Binary alloy on the triangular lattice, with V₁, V₃, W₁ and W₂

The infinite triangular lattice consists of the integer points (x, y), with metric R² = x² + xy + y². Each site has an occupation n = 0 or 1, and H = Σ V nᵢnⱼ + Σ W nᵢnⱼnₖ, counting each pair once, with couplings labelled by symmetry class. A solute atom has n = 1, and a host atom n = 0. W₁ acts on every image of the equilateral triangle (0,0), (1,0), (0,1) (2 per site). W₂ acts on every image of the triangle (0,0), (1,0), (1,1) (6 per site).

class | R² | example | pairs per site
1 | 1 | (0,0) to (1,0) | 3
3 | 4 | (0,0) to (2,0) | 3

Bound the least energy per site E₀ at each concentration θ from 0 to 1, for (V₁, V₃, W₁, W₂) = (10, −1, −5, 1) and (8, −2, 1, −1).

With spatial averages θ = ⟨n⟩, P = ⟨nᵢnⱼ⟩ and T = ⟨nᵢnⱼnₖ⟩, the energy per site is E = 3V₁P₁ + 3V₃P₃ + 2W₁T₁ + 6W₂T₂. An inequality that holds in every state of a small cluster can be averaged over all the cluster's symmetry images. That makes it a linear constraint on these moments in any configuration, periodic or not. Below, a, b, c, … are the values on a cluster's sites, in order, and brackets give the classes of their pairs. Coexisting domains of two structures attain the chord between their points (θ, E). Kanamori's method proves a chord to be E₀ by writing E minus the chord as a sum of nonnegative terms.

For (10, −1, −5, 1), E = 30P₁ − 3P₃ − 10T₁ + 6T₂. A search of periodic cells suggests these structures, with moments (θ, P₁, P₃, T₁, T₂):
I: the pure host; (0, 0, 0, 0, 0); E = 0
II: solute atoms only at (0,0), with periods (2,0), (0,2) (4-site 2×2 cell); (1/4, 0, 1/4, 0, 0); E = −3/4
III: solute atoms only where x − y ≡ 0 mod 3 (3-site √3×√3 cell); (1/3, 0, 0, 0, 0); E = 0
IV: solute atoms only where y ≡ 0 mod 2 (2-site cell); (1/2, 1/6, 1/2, 0, 0); E = 7/2
V: host atoms only at (0,0), with periods (2,0), (0,2) (4-site 2×2 cell); (3/4, 1/2, 3/4, 1/4, 1/4); E = 47/4
VI: the pure solute; (1, 1, 1, 1, 1); E = 23

On the equilateral triangle a (0,0), b (1,0), c (0,1) [all pairs in class 1; abc in T₁], ⟨ab(1−c) + ac(1−b) + bc(1−a)⟩ = 3P₁ − 3T₁, so L₁ = P₁ − T₁ ≥ 0.
On the 4-site cluster a (0,0), b (1,0), c (2,0), d (0,1) [ac in class 3; abd in T₁; bcd in T₂], L₂ = ⟨ab(1−c)(1−d) + a(1−b)(1−c) + bcd(1−a)⟩ = θ − P₃ − T₁ + T₂ ≥ 0.
Chord I–II is exact, as E + 3θ = 7L₁ + 3L₂ + 23P₁ + 3T₂ ≥ 0.
On a (0,0), b (1,0), c (2,0), d (0,1), e (1,1), add these lines, whose means follow the arrows:
  −2(b + d + e) → −6θ
  2(ad + bd + be + ce + de) + ab + bc → 12P₁
  −2ac → −2P₃
  −2bde − 3(abd + bce) → −8T₁
  abe + bcd → 2T₂
Over 2⁵ states the least sum is −2, so L₃ = 1 − 3θ + 6P₁ − P₃ − 4T₁ + T₂ ≥ 0.
Chord II–III is exact, as E − (9θ − 3) = 3L₃ + 12P₁ + 2T₁ + 3T₂ ≥ 0.
On the sites of L₁, L₄ = ⟨(1−a)(1−b)(1−c)⟩ = 1 − 3θ + 3P₁ − T₁ ≥ 0.
Chord III–IV is exact, as E − (21θ − 7) = 3L₃ + 4L₄ + 6T₁ + 3T₂ ≥ 0.
On the rhombus a (0,0), b (1,0), c (0,1), d (1,1) [ab, ac, bc, bd, cd in class 1; abc, bcd in T₁; abd, acd in T₂], ⟨2abcd + b(1−a)(1−c)(1−d) + c(1−a)(1−b)(1−d)⟩ = 2θ − 6P₁ + 4T₁ + 2T₂, so L₅ = θ − 3P₁ + 2T₁ + T₂ ≥ 0.
Chord IV–V is exact, as E − (33θ − 13) = 3L₂ + 13L₄ + 3L₅ ≥ 0.
On (0,0), (1,0) [in class 1], L₆ = ⟨(1−a)(1−b)⟩ = 1 − 2θ + P₁ ≥ 0.
On (0,0), (1,0), (1,1) [ab, bc in class 1; abc in T₂], L₇ = ⟨b(1−a)(1−c)⟩ = θ − 2P₁ + T₂ ≥ 0.
Chord V–VI is exact, as E − (45θ − 22) = 3L₂ + 7L₄ + 15L₆ + 3L₇ ≥ 0.

The formation energies E − 23θ are −13/2 (II), −23/3 (III), −8 (IV) and −11/2 (V). A linear program at fixed θ also bounds E₀, starting from the range that the one-site moment leaves each term alone (Fréchet's inequalities). The table gives its bound at the θ of II, III, IV and V as larger clusters are admitted, and the worst gap there, relative to the 77/27 by which III beats a random arrangement with the same θ, which has E = 77/27.

θ | 1/4 | 1/3 | 1/2 | 3/4 | gap
each term alone (Fréchet) | −13/4 | −13/3 | −13/2 | 27/4 | 351%
plus L on ≤ 3 sites | −3/4 | −1 | 7/2 | 47/4 | 35%
plus L on ≤ 4 sites | −3/4 | −1 | 7/2 | 47/4 | 35%
plus L on ≤ 5 sites | −3/4 | 0 | 7/2 | 47/4 | 0

For (8, −2, 1, −1), E = 24P₁ − 6P₃ + 2T₁ − 6T₂. The candidates are:
I: θ = 0, E = 0
II: θ = 1/4, E = −3/2
IV: θ = 1/2, E = 1
VII: host atoms only where x − y ≡ 0 mod 3 (3-site √3×√3 cell); (2/3, 1/3, 1/3, 0, 1/3); E = 4
VI: θ = 1, E = 14

On the sites of L₂, L₈ = ⟨abd(1−c) + c(1−a)(1−d) + cd(1−a)(1−b)⟩ = θ − P₃ + T₁ − T₂ ≥ 0.
Chord I–II is exact, as E + 6θ = 4L₁ + 6L₈ + 20P₁ ≥ 0.
On the sites of L₃, add:
  −2(b + d + e) → −6θ
  2(ad + bd + be + ce + de) + ab + bc → 12P₁
  −2ac → −2P₃
  −(abd + bce) → −2T₁
  −(abe + ade + bcd + cde) → −4T₂
Over 2⁵ states the least sum is −2, so L₉ = 1 − 3θ + 6P₁ − P₃ − T₁ − 2T₂ ≥ 0.
Chord II–IV is exact, as E − (10θ − 4) = 2L₂ + 4L₉ + 8T₁ ≥ 0.
Chord IV–VII is exact, as E − (18θ − 8) = 8L₄ + 6L₈ + 4T₁ ≥ 0.
Chord VII–VI is exact, as E − (30θ − 16) = 4L₄ + 12L₆ + 6L₈ ≥ 0.
The formation energies E − 14θ are −5 (II), −6 (IV) and −16/3 (VII).

The searches whose results were kept took 0.1 s, with candidate clusters and inequalities already listed.